Ising triangular-lattice fragment of seven spins with a mode that reaches two spins

With Pauli matrices X, Y, Z, and no cut-off on the quanta, whose energy is the unit,
H = h + a†a + gV(a + a†), g = 0.4,
h = 0.5(X₁ + X₂ + X₃ + X₄ + X₅ + X₆ + X₇) + Z₁Z₂ + Z₂Z₃ + Z₃Z₄ + Z₃Z₅ + Z₄Z₅ + Z₅Z₆ + Z₆Z₇,
V = Z₂ + Z₄.
Enclose the lowest energy E.

Bounds are rounded outwards (lower ones down, upper ones up). Gaps come from the printed numbers.

h has the lowest level −6.092. With |A|² = A†A, dropping |a + gV|² leaves h − 0.16V² ≥ −6.533, where
V² = 2 + 2Z₂Z₄.
The bound ignores the commutators
C = [h, V] = −i(Y₂ + Y₄),
D = [V, C] = −2(X₂ + X₄),
C†C = 2 + 2Y₂Y₄.

Eigenstates have ⟨[H, Va]⟩ = ⟨(C − V)a − gV²⟩ = 0. Adding cg times this and its adjoint turns the square into |a + g(1 − c)V − gcC|², and leaves h − g²[(1 + c²)V² − c(1 − c)D + c²C†C]. Its lowest level, a lower bound on E for any c, is at least −6.519 at c = 0.05, −6.511 at 0.1, −6.509 at 0.15, −6.513 at 0.2 and −6.523 at 0.25 (near the best of eleven values tried, 90 ms in all). For c = 0.15 the operator is
h − 0.1636V² + 0.0204D − 0.0036C†C = −0.3344 + 0.5(X₁ + X₃ + X₅ + X₆ + X₇) + 0.4592(X₂ + X₄) + Z₁Z₂ + Z₂Z₃ + Z₃Z₄ + Z₃Z₅ + Z₄Z₅ + Z₅Z₆ + Z₆Z₇ − 0.0072Y₂Y₄ − 0.3272Z₂Z₄.

The adiabatic bound works with the coordinate q = (a + a†)/2 instead. The zero-point energy of an oscillator of frequency κ gives a†a ≥ (1 − κ²)q² − (1 − κ)/2, and what is left can be minimized at each q. The lowest level of h + 0.8qV is concave in q, so it lies above its chords, and its slope is at most 1.6 in size. At q = 0, ±0.2, …, ±1 it is at least −6.092, −6.248, −6.485, −6.756, −7.045, −7.344. With κ = 0.35 the worst piece is −5.849 − 1.495q + 0.8775q² − 0.325, at q ≈ 0.852, so E ≥ −6.811. A finer and wider grid gives −6.810 at κ = 0.35, and a coherent state at q = 0.75 gives E ≤ −6.408.

Ritz gives −6.340 with 1 quantum, −6.428 with 2 and −6.45873 with 4. From below, E ≥ x if every 128×128 pivot Fₙ = h + n − x − (n + 1)g²VFₙ₊₁⁻¹V is positive, where a completed square shows Fₙ ≥ n/2 for large n. With that and Ritz at 16 quanta, E is in [−6.4597241, −6.4597240] (0.3 s). Relative to the shift from h's level (≈ 0.368) the gaps are 20% (square), 13% (commutator) and 95% (adiabatic).

uncertified means | h | V² | D | C†C
lowest level at c = 0 | −6.02 | 3.20 | 2.12 | 1.78
at c = 0.15 | −6.00 | 3.29 | 1.99 | 1.78
Ritz state, with ⟨a†a⟩ ≈ 0.44 | −5.94 | 3.38 | 1.72 | 1.94

As g varies, with the lower bounds on the left:
g | square | commutator (c) | adiabatic (κ) | E | coherent state
0.1 | −6.115 | −6.112 (0.2) | −6.177 (0.88) | [−6.108, −6.107] | −6.091
0.2 | −6.187 | −6.178 (0.2) | −6.327 (0.7) | [−6.162, −6.161] | −6.110
0.3 | −6.321 | −6.304 (0.15) | −6.534 (0.5) | [−6.270, −6.269] | −6.203
0.4 | −6.533 | −6.509 (0.15) | −6.810 (0.35) | [−6.460, −6.459] | −6.408
0.6 | −7.231 | −7.205 (0.1) | −7.598 (0.15) | [−7.154, −7.153] | −7.140
0.8 | −8.293 | −8.272 (0.05) | −8.705 (0.1) | [−8.234, −8.233] | −8.228